Density inequalities against level counting for Bk

In atomic units and in the continuum, 97 electrons around a fixed charge 97 have H = Σ (pᵢ²/2 − 97/rᵢ) + Σ 1/rᵢⱼ, with 4656 pairs. Bound the lowest energy E.

Final and intermediate bounds are rounded outwards (lower ones down, upper ones up) unless marked ≈, with the constant K rounded down. Gaps come from the printed bounds.

1. No repulsion. The kinetic energy at density ρ is at least K∫ρ^(5/3) (Lieb–Thirring), with K = 2.23 (Frank, Hundertmark, Jex and Nam), and Kρ^(5/3) − Wρ ≥ −cW₊^(5/2) with c = 0.4(0.6/K)^(3/2). Here c ≤ 0.0559. Write 97/r = W + 97/0.44, so that W > 0 only for r < 0.44 and ∫W₊^(5/2) = (5π²/4)·97^(5/2)·√0.44 ≤ 758400. Then E ≥ −0.0559·758400 − 97·97/0.44 ≥ −63780.

2. Screening. By Lieb and Oxford, Σ 1/rᵢⱼ averages at least the Hartree energy D less 1.68∫ρ^(4/3). Since 1.68ρ^(4/3) ≤ 0.06ρ^(5/3) + 0.84²ρ/0.06, that costs 0.84²·97/0.06 ≤ 1141 and leaves K = 2.17, with c ≤ 0.0582. By convexity D ≥ ∫ρu/r − ½∫u′²dr for any u(r) with u(0) = 0.
Take u = 97 − 97(1 − x)² for x = r/0.4 below 1, and u = 97 beyond. Then (97 − u)/r = W, with W = 97(1 − x)²/r inside and W = 0 outside.
½∫u′²dr = (97²·4/3)/0.8 ≤ 15690 and ∫W₊^(5/2) = 4π·(512/693)·97^(5/2)·√0.4 ≤ 544200, so
E ≥ −0.0582·544200 − 15690 − 1141 ≥ −48510.
With u = 97 − 97/(1 + 4r)² the potential left over has rW = 97/(1 + 4r)².
½∫u′²dr = 2·97²·4/5 ≤ 15060 and ∫W₊^(5/2) = (35π²/32)·97^(5/2)/√4 ≤ 500200, so
E ≥ −0.0582·500200 − 15060 − 1141 ≥ −45320.

3. Counting levels instead. Without repulsion the electrons fill the shells −9409/(2n²) as 2, 8, 18, 32, 37, and E ≥ −(9409/2)·(2 + 8/4 + 18/9 + 32/16 + 37/25) ≥ −44600.

4. A trial state. For this bound, take the filling 1s² 2p⁶ 2s² 3d¹⁰ 3s² 3p⁶ 4f¹⁴ 4s² 4p⁶ 4d¹⁰ 5g¹⁸ 5s² 5p⁶ 5d¹⁰ 5f¹, which needn't be the atom's own. Average over determinants and drop exchange. By Newton's theorem each pair repels by at most ⟨1/r⟩ of its later member, so each subshell sees a point charge Z* and can be hydrogenic. Within a nodeless one there is a further factor 1 − C(4n, 2n)/16ⁿ, at most 5/8 for 1s, 0.73 for 2p, 0.78 for 3d, 0.81 for 4f and 0.83 for 5g. Some combination of hydrogenic 4f and 5f is orthogonal to the 4f already chosen, and serves as 5f with energy at most −Z*²/50; likewise for 2s, 3s, 3p, 4s, 4p, 4d, 5s, 5p and 5d.
1s²: Z* = 97 − 5/16 = 96.6875, energy −2·96.6875²/2 ≤ −9348
2p⁶: Z* = 97 − 2 − 2.5·0.73 = 93.175, energy −6·93.175²/8 ≤ −6511
2s²: Z* = 97 − 8 − 0.5 = 88.5, energy −2·88.5²/8 ≤ −1958
3d¹⁰: Z* = 97 − 10 − 4.5·0.78 = 83.49, energy −10·83.49²/18 ≤ −3872
3s²: Z* = 97 − 20 − 0.5 = 76.5, energy −2·76.5²/18 ≤ −650
3p⁶: Z* = 97 − 22 − 2.5 = 72.5, energy −6·72.5²/18 ≤ −1752
4f¹⁴: Z* = 97 − 28 − 6.5·0.81 = 63.735, energy −14·63.735²/32 ≤ −1777
4s²: Z* = 97 − 42 − 0.5 = 54.5, energy −2·54.5²/32 ≤ −185
4p⁶: Z* = 97 − 44 − 2.5 = 50.5, energy −6·50.5²/32 ≤ −478
4d¹⁰: Z* = 97 − 50 − 4.5 = 42.5, energy −10·42.5²/32 ≤ −564
5g¹⁸: Z* = 97 − 60 − 8.5·0.83 = 29.945, energy −18·29.945²/50 ≤ −322
5s²: Z* = 97 − 78 − 0.5 = 18.5, energy −2·18.5²/50 ≤ −13
5p⁶: Z* = 97 − 80 − 2.5 = 14.5, energy −6·14.5²/50 ≤ −25
5d¹⁰: Z* = 97 − 86 − 4.5 = 6.5, energy −10·6.5²/50 ≤ −8.4
5f¹: Z* = 97 − 96 = 1, energy −1²/50 = −0.02
The sum is −27463.42, and rounding up, E ≤ −27460.

Result: −44600 ≤ E ≤ −27460. Relative to the trial state's total binding, 27460, the gaps are 132% (Lieb–Thirring), 76.7% (quadratic screening), 65.0% (algebraic screening) and 62.4% (bare shells). A numerical mean field gives −29100 (uncertified), 15500 above the lower bound and 1640 below the upper. Steps 1 and 3 bound the same operator, and step 1 is 19180 lower. With its radius retuned it scales as 1/K, so the semiclassical K = 2.871 would give −63780·2.23/2.871 ≈ −49500. Screening wins back 18460, which is less than that loss of 19180.

Second case. Density inequalities against level counting for Lr⁶⁺. 97 electrons around a fixed charge 103 have H = Σ (pᵢ²/2 − 103/rᵢ) + Σ 1/rᵢⱼ, with 4656 pairs.

1. No repulsion. Here c ≤ 0.0559. Write 103/r = W + 103/0.4, so that W > 0 only for r < 0.4 and ∫W₊^(5/2) = (5π²/4)·103^(5/2)·√0.4 ≤ 840200. Then E ≥ −0.0559·840200 − 97·103/0.4 ≥ −71950.

2. Screening. By Lieb and Oxford, Σ 1/rᵢⱼ averages at least the Hartree energy D less 1.68∫ρ^(4/3). Since 1.68ρ^(4/3) ≤ 0.05ρ^(5/3) + 0.84²ρ/0.05, that costs 0.84²·97/0.05 ≤ 1369 and leaves K = 2.18, with c ≤ 0.0578. By convexity D ≥ ∫ρu/r − ½∫u′²dr for any u(r) with u(0) = 0.
Take u = 103 − 6x − 103(1 − x)² for x = r/0.4 below 1, and u = 97 beyond. Then (103 − u)/r = W + 6/0.4, with W = 103(1 − x)²/r inside and W ≤ 0 outside.
½∫u′²dr = (103²·4/3 − 2·6·103 + 6²)/0.8 ≤ 16190 and ∫W₊^(5/2) = 4π·(512/693)·103^(5/2)·√0.4 ≤ 632300, so
E ≥ −0.0578·632300 − 16190 − 97·6/0.4 − 1369 ≥ −55570.
Take u = 103 − 6x − 103(1 − x)⁴ for x = r/0.7 below 1, and u = 97 beyond. Then (103 − u)/r = W + 6/0.7, with W = 103(1 − x)⁴/r inside and W ≤ 0 outside.
½∫u′²dr = (103²·16/7 − 2·6·103 + 6²)/1.4 ≤ 16470 and ∫W₊^(5/2) = 4π·(524288/969969)·103^(5/2)·√0.7 ≤ 611900, so
E ≥ −0.0578·611900 − 16470 − 97·6/0.7 − 1369 ≥ −54040.

3. Counting levels instead. Without repulsion the electrons fill the shells −10609/(2n²) as 2, 8, 18, 32, 37, and E ≥ −(10609/2)·(2 + 8/4 + 18/9 + 32/16 + 37/25) ≥ −50290.

4. A trial state.
1s²: Z* = 103 − 5/16 = 102.6875, energy −2·102.6875²/2 ≤ −10544
2p⁶: Z* = 103 − 2 − 2.5·0.73 = 99.175, energy −6·99.175²/8 ≤ −7376
2s²: Z* = 103 − 8 − 0.5 = 94.5, energy −2·94.5²/8 ≤ −2232
3d¹⁰: Z* = 103 − 10 − 4.5·0.78 = 89.49, energy −10·89.49²/18 ≤ −4449
3s²: Z* = 103 − 20 − 0.5 = 82.5, energy −2·82.5²/18 ≤ −756
3p⁶: Z* = 103 − 22 − 2.5 = 78.5, energy −6·78.5²/18 ≤ −2054
4f¹⁴: Z* = 103 − 28 − 6.5·0.81 = 69.735, energy −14·69.735²/32 ≤ −2127
4s²: Z* = 103 − 42 − 0.5 = 60.5, energy −2·60.5²/32 ≤ −228
4p⁶: Z* = 103 − 44 − 2.5 = 56.5, energy −6·56.5²/32 ≤ −598
4d¹⁰: Z* = 103 − 50 − 4.5 = 48.5, energy −10·48.5²/32 ≤ −735
5g¹⁸: Z* = 103 − 60 − 8.5·0.83 = 35.945, energy −18·35.945²/50 ≤ −465
5s²: Z* = 103 − 78 − 0.5 = 24.5, energy −2·24.5²/50 ≤ −24
5p⁶: Z* = 103 − 80 − 2.5 = 20.5, energy −6·20.5²/50 ≤ −50
5d¹⁰: Z* = 103 − 86 − 4.5 = 12.5, energy −10·12.5²/50 ≤ −31
5f¹: Z* = 103 − 96 = 7, energy −7²/50 = −0.98
The sum is −31669.98, and rounding up, E ≤ −31660.

Result: −50290 ≤ E ≤ −31660. Relative to the trial state's total binding, 31660, the gaps are 127% (Lieb–Thirring), 75.5% (quadratic screening), 70.7% (quartic screening) and 58.8% (bare shells). A numerical mean field gives −33550 (uncertified). Steps 1 and 3 bound the same operator, and step 1 is 21660 lower. With its radius retuned it scales as 1/K, so the semiclassical K = 2.871 would give −71950·2.23/2.871 ≈ −55900. Screening wins back 17910, which is less than that loss of 21660.